Inner projections for two particles in a two-dimensional trap, with van der Waals repulsion

Two particles in ℝ² have H = ½(p₁² + p₂² + r₁² + r₂²) + V in oscillator units, with V = 100/r⁶ at distance r. E is the lowest level with relative angular momentum 3 (as for polarized fermions) and an unexcited centre of mass.

Bounds are rounded outwards (lower ones down, upper ones up). Gaps come from the printed numbers.

Write the state as f(r) times the free r³ exp(−r²/4). On f, H = 5 + K + V, and means ⟨…⟩ have the weight r⁷ exp(−r²/2). Here Krᵏ = k rᵏ − k(k + 6) rᵏ⁻², so Kr = −7/r + r and Kr² = −16 + 2r². Its levels are 0, 2, 4, … ⟨Krᵏ⟩ = 0 and ⟨r⟩ = μ = (35/16)√(π/2) ≈ 2.741625 give ⟨r⁻¹⟩ = (1/7)μ, ⟨r²⟩ = 8, ⟨r³⟩ = 9μ, ⟨r⁴⟩ = 80, ⟨r⁵⟩ = 99μ, ⟨r⁶⟩ = 960, ⟨r⁷⟩ = 1287μ, ⟨r⁸⟩ = 13440, ⟨r⁹⟩ = 19305μ and ⟨r¹⁰⟩ = 215040.

Schwarz's inequality gives V ≥ |g⟩⟨g|/⟨g²/V⟩ for any g. Choosing g = (K − ε)f makes this weaker repulsion solvable: it lifts as many of K's levels above ε as the quadratic form G = ⟨fg⟩ + ⟨g²/V⟩ has negative directions. Try f = 1, with Kf = 0 and 1/V = r⁶/100:
⟨r⁶f²⟩ = ⟨r⁶⟩ = 960.
So G = (48/5)ε² − ε, negative from 0 to 0.104. Hence E − 5 ≥ 0.104.

At ε = 0.473, one level must be lifted:
f = 1 − 1.8r + 0.13r²
g = 12.6/r − 2.553 − 0.9486r + 0.19851r²
⟨fg⟩ ≈ ⟨12.6/r − 25.233 + 5.2848r + 1.5741r² − 0.480636r³ + 0.0258063r⁴⟩ ≈ −3.0113
⟨g²/V⟩ ≈ ⟨1.5876r⁴ − 0.643356r⁵ − 0.1738691r⁶ + 0.09846004r⁷ − 0.001137501r⁸ − 0.003766132r⁹ + 0.0003940622r¹⁰⟩ ≈ 3.0076.
G ≈ −0.0037 < 0, so E − 5 ≥ 0.473. Bazley's projection on 1, 2, 4, 8 and 16 of K's eigenfunctions gives 0.104, 0.233, 0.418, 0.5055 and 0.5102.

Building f from the first n of 1, r, r², …, with Rayleigh–Ritz in the same, encloses E − 5. Gaps are relative to V's shift of this level, about 0.511.
n | lower | upper | gap | time
2 | 0.34 | 0.55 | 41% | 8 ms
3 | 0.473 | 0.545 | 14% | 9 ms
4 | 0.504 | 0.526 | 4.3% | 10 ms
6 | 0.5068 | 0.5140 | 1.4% | 20 ms
8 | 0.5102 | 0.5125 | 0.45% | 30 ms
12 | 0.51118 | 0.51152 | 0.067% | 50 ms
16 | 0.511340 | 0.511391 | 0.010% | 0.10 s
24 | 0.5113597 | 0.5113618 | 0.00041% | 0.23 s
So 5.5113597 ≤ E ≤ 5.5113618.